A ladder of bounds on the lowest ¹Σg⁺, ³Σu⁺ and ¹Σu⁺ levels of Be₄¹⁴⁺ (line with spacings R, 2R and R, R = 0.8 bohr)

Two electrons move in the continuum around fixed nuclei: Be(1), Be(2), Be(3) and Be(4) lie on a line in that order, with spacings R, 2R and R, where R = 0.8. In atomic units Ĥ = h₁ + h₂ + 1/r₁₂, with h = −∇²/2 − 4/r_Be(1) − 4/r_Be(2) − 4/r_Be(3) − 4/r_Be(4). Energies omit the nuclear repulsion, 2·16/0.8 + 16/1.6 + 2·16/2.4 + 16/3.2 ≈ 68.333. The point group is D∞h, of whose rotations about the z axis only multiples of 45° are used to sort the states. In each of the sectors ¹Σg⁺ (totally symmetric), ³Σu⁺ (transforming like z) and ¹Σu⁺, the levels are E₀ ≤ E₁ ≤ …, with each multiplet counted once. Enclose E₀.

Bounds are rounded outwards (lower ones and ρ down, upper ones up). Percentage gaps come from the printed numbers.

The simplest bound unites the centres. With the hydrogen-like g_A = −∇²/2 − 16/r_A, h = (1/4)g_Be(1) + (1/4)g_Be(2) + (1/4)g_Be(3) + (1/4)g_Be(4), so dropping the repulsion and filling each g's shells gives at least −256 for singlets (1s²) and −160 for triplets (1s 2s). The states of h below −7.4 are counted by the eigenvalues above 1 of its Birman–Schwinger kernel. Expanding that in 1540 Sturmians, with a bound on the rest, shows that eigenvalue number 14 is at most 0.995, so there are only 13: 4×σg + 3×σu + 2×πu + πg. Gaussian orbitals |i⟩ approximate those, and σu + πu + 2×σg + πg more allow for correlation. Bounds on their residuals prove h ≥ Σ eᵢ|i⟩⟨i| − 7.4(1 − P), where P projects on all 20. These are the main ones used below, with their radius about the centre of charge, their mean inverse distance from each kind of centre (which shows where they sit) and their e:

orbital | √⟨r²⟩ | ⟨1/r_Be(1)⟩ | ⟨1/r_Be(2)⟩ | e
1σg | 1.15 | 1.24 | 1.91 | −17.799
1σu | 1.17 | 1.27 | 1.90 | −17.736
2σg | 1.42 | 1.82 | 1.34 | −14.839
2σu | 1.43 | 1.83 | 1.43 | −14.695

¹Σg⁺ has 6·7/2 (σg⊗σg) + 4·5/2 (σu⊗σu) + 3·4/2 (πu⊗πu) + 2·3/2 (πg⊗πg) = 40 configurations. ³Σu⁺ has 6·4 (σg⊗σu) + 3·2 (πu⊗πg) = 30 configurations. ¹Σu⁺ has 6·4 (σg⊗σu) + 3·2 (πu⊗πg) = 30 configurations. Without repulsion a configuration has its bare energy, the sum of its e. A state with an electron outside P is only known to lie above −17.799 − 7.4 = −25.199, a ceiling on every bound from these orbitals. Bazley's projection restores part of the repulsion: by Cauchy–Schwarz, 1/r₁₂ is at least the operator that is (Q r₁₂ Q)⁻¹ on a set Q of configurations and 0 elsewhere, so that replacement lowers every level.

Alone in Q, a configuration is lifted by 1/⟨r₁₂⟩, which is less than its true ⟨1/r₁₂⟩, while the others stay at their bare energies. The lowest few are:

sector | configuration | bare | ⟨r₁₂⟩ | bare + 1/⟨r₁₂⟩ | ⟨1/r₁₂⟩
¹Σg⁺ | (1σg)² | −17.799 − 17.799 = −35.598 | 1.379 | −34.87 | 1.32
¹Σg⁺ | (1σu)² | −17.736 − 17.736 = −35.472 | 1.401 | −34.76 | 1.32
¹Σg⁺ | 1σg 2σg | −17.799 − 14.839 = −32.638 | 1.472 | −31.96 | 1.44
¹Σg⁺ | 1σu 2σu | −17.736 − 14.695 = −32.431 | 1.482 | −31.76 | 1.50
³Σu⁺ | 1σg 1σu | −17.799 − 17.736 = −35.535 | 2.148 | −35.07 | 0.496
³Σu⁺ | 1σu 2σg | −17.736 − 14.839 = −32.575 | 1.668 | −31.98 | 0.850
³Σu⁺ | 1σg 2σu | −17.799 − 14.695 = −32.494 | 1.643 | −31.89 | 0.853
³Σu⁺ | 2σg 2σu | −14.839 − 14.695 = −29.534 | 2.630 | −29.15 | 0.419
¹Σu⁺ | 1σg 1σu | −17.799 − 17.736 = −35.535 | 0.6329 | −33.95 | 2.14
¹Σu⁺ | 1σu 2σg | −17.736 − 14.839 = −32.575 | 1.467 | −31.89 | 1.43
¹Σu⁺ | 1σg 2σu | −17.799 − 14.695 = −32.494 | 1.481 | −31.82 | 1.46
¹Σu⁺ | 2σg 2σu | −14.839 − 14.695 = −29.534 | 0.7481 | −28.20 | 2.01

With Q made of all configurations of the lowest orbitals (12 s in all), each sector's first two levels are bounded as follows:

orbitals | size of Q in ¹Σg⁺ | E₀ ≥ | E₁ ≥ | size of Q in ³Σu⁺ | E₀ ≥ | E₁ ≥ | size of Q in ¹Σu⁺ | E₀ ≥ | E₁ ≥
1 | 1 | −35.472 | −34.873 | 0 | −35.535 | −32.575 | 0 | −35.535 | −32.575
2 | 2 | −35.073 | −33.952 | 1 | −35.070 | −32.575 | 1 | −33.956 | −32.575
3 | 4 | −35.055 | −33.927 | 2 | −35.055 | −32.494 | 2 | −33.955 | −32.494
4 | 6 | −35.051 | −33.860 | 4 | −35.049 | −32.077 | 4 | −33.863 | −32.115
7 | 10 | −35.051 | −33.827 | 6 | −35.048 | −32.071 | 6 | −33.835 | −32.110
13 | 20 | −35.050 | −33.799 | 14 | −35.047 | −32.067 | 14 | −33.804 | −32.109
16 | 27 | −35.049 | −33.785 | 19 | −35.046 | −32.064 | 19 | −33.792 | −32.107
20 | 40 | −35.049 | −33.749 | 30 | −35.046 | −32.062 | 30 | −33.755 | −32.106

For a normalized ψ of K symmetrized correlated Gaussians, λ = ⟨Ĥ⟩ is an upper bound and r = (Ĥ − λ)ψ is the residual. If λ < ρ ≤ E₁, then (Ĥ − E₀)(Ĥ − ρ) ≥ 0, which gives Temple's E₀ ≥ λ − ‖r‖²/(ρ − λ). Even with half its kinetic energy, h is certified to stay above −34. So with T the electrons' kinetic energy and any s > 0, Ĥ + c ≥ (T + s)/2 for c = 68 + s/2. Dividing the product by Ĥ + c discounts the residual's short wavelengths, and gives the weighted bound E₀ ≥ λ − μ(ρ + c)/(ρ − λ) for a certified μ ≥ 2⟨r|(T + s)⁻¹|r⟩. Both norms are rounded up far enough to cover the rounding of λ.

¹Σg⁺ has ρ = −33.75, s = 10 and c = 73:

K | λ | ‖r‖² | μ | Temple's bound | weighted bound | seconds
4 | −34.448 | 122 | 0.872 | −209.3 | −83.483 | 0.1
8 | −34.872 | 89.2 | 0.310 | −114.4 | −45.717 | 0.3
16 | −34.987 | 48.5 | 0.0627 | −74.2 | −36.977 | 0.7
32 | −35.011 | 26.5 | 0.00944 | −56.1 | −35.305 | 1.5
64 | −35.0158 | 10.9 | 0.00127 | −43.63 | −35.0552 | 3.3
128 | −35.01627 | 4.10 | 0.000102 | −38.26 | −35.01944 | 12
256 | −35.016310 | 1.68 | 1.13×10⁻⁵ | −36.35 | −35.016661 | 46

In the last row ρ − λ = 1.266310, so the weighted bound subtracts 1.13×10⁻⁵·39.25/1.266310 ≤ 0.000351.

³Σu⁺ has ρ = −32.07, s = 20 and c = 78:

K | λ | ‖r‖² | μ | Temple's bound | weighted bound | seconds
4 | −34.447 | 122 | 0.753 | −85.8 | −48.997 | 0.1
8 | −34.871 | 89.2 | 0.259 | −66.8 | −39.119 | 0.3
16 | −34.986 | 49.6 | 0.0579 | −52.0 | −35.898 | 0.6
32 | −35.010 | 25.4 | 0.00761 | −43.65 | −35.129 | 1.6
64 | −35.0135 | 9.94 | 0.000781 | −38.40 | −35.0257 | 4.5
128 | −35.013889 | 3.22 | 5.52×10⁻⁵ | −36.11 | −35.014751 | 14
256 | −35.013908 | 1.35 | 6.56×10⁻⁶ | −35.473 | −35.014011 | 47

In the last row ρ − λ = 2.943908, so the weighted bound subtracts 6.56×10⁻⁶·45.93/2.943908 ≤ 0.000103.

¹Σu⁺ has ρ = −32.11, s = 20 and c = 78:

K | λ | ‖r‖² | μ | Temple's bound | weighted bound | seconds
4 | −32.996 | 120 | 0.765 | −168.5 | −72.619 | 0.07
8 | −33.375 | 87.0 | 0.265 | −102.2 | −42.989 | 0.2
16 | −33.488 | 56.0 | 0.0705 | −74.2 | −35.836 | 0.4
32 | −33.518 | 29.5 | 0.0130 | −54.5 | −33.942 | 0.9
64 | −33.5240 | 13.7 | 0.00202 | −43.22 | −33.5896 | 2.7
128 | −33.52477 | 4.76 | 0.000173 | −36.89 | −33.53039 | 11
256 | −33.524832 | 1.73 | 1.79×10⁻⁵ | −34.75 | −33.525413 | 42

In the last row ρ − λ = 1.414832, so the weighted bound subtracts 1.79×10⁻⁵·45.89/1.414832 ≤ 0.000581.

Here are the lower bounds together. In brackets is each one's gap to the best upper bound, relative to the ionization energy (the ion's ground energy, from a separate trial function, less this level's upper bound: −17.785 + 35.016 = 17.231 for ¹Σg⁺, −17.785 + 35.013 = 17.228 for ³Σu⁺, −17.785 + 33.524 = 15.739 for ¹Σu⁺).

method | ¹Σg⁺ | ³Σu⁺ | ¹Σu⁺
united centres | −256 (1282%) | −160 (725%) | −256 (1414%)
bare | −35.598 (3.4%) | −35.535 (3.0%) | −35.535 (13%)
Bazley, one configuration | −35.472 (2.6%) | −35.070 (0.33%) | −33.956 (2.7%)
Bazley, 20 orbitals | −35.049 (0.19%) | −35.046 (0.19%) | −33.755 (1.5%)
Temple | −36.35 (7.7%) | −35.473 (2.7%) | −34.75 (7.8%)
weighted | −35.016661 (0.0020%) | −35.014011 (0.00060%) | −33.525413 (0.0037%)
E₀ ∈ | [−35.016661, −35.016310] | [−35.014011, −35.013908] | [−33.525413, −33.524832]

³Σu⁺ − ¹Σg⁺ is in [0.002299, 0.002753], and the first row whose bound on ³Σu⁺ proves that order is "weighted". ¹Σu⁺ − ¹Σg⁺ is in [1.490897, 1.491829], and the first row whose bound on ¹Σu⁺ proves that order is "Bazley, one configuration". Adding at least 68.333 for the centres puts ¹Σg⁺ above 33.316, at least 49.316 above separated ground-state Be³⁺ + Be³⁺ + Be⁴⁺ + Be⁴⁺ (−8 − 8 = −16). Adding at least 68.333 for the centres puts ³Σu⁺ above 33.318, at least 49.318 above separated ground-state Be³⁺ + Be³⁺ + Be⁴⁺ + Be⁴⁺. The lowest triplet is ³Σu⁺, as the same methods give ³Σg⁺ ≥ −32.123, ³Πu ≥ −26.965, ³Πg ≥ −26.921 and at least −25.199 in every other sector. The last trial functions have these means, which are not bounds (Σ runs over the electrons, and equivalent centres are averaged):

state | kinetic energy | r₁₂ | 1/r₁₂ | Σ1/r_Be(1) | Σ1/r_Be(2)
¹Σg⁺ | 15.024 | 2.18 | 0.490 | 2.568 | 3.748
³Σu⁺ | 15.045 | 2.18 | 0.487 | 2.571 | 3.747
¹Σu⁺ | 14.199 | 0.715 | 1.834 | 2.640 | 3.554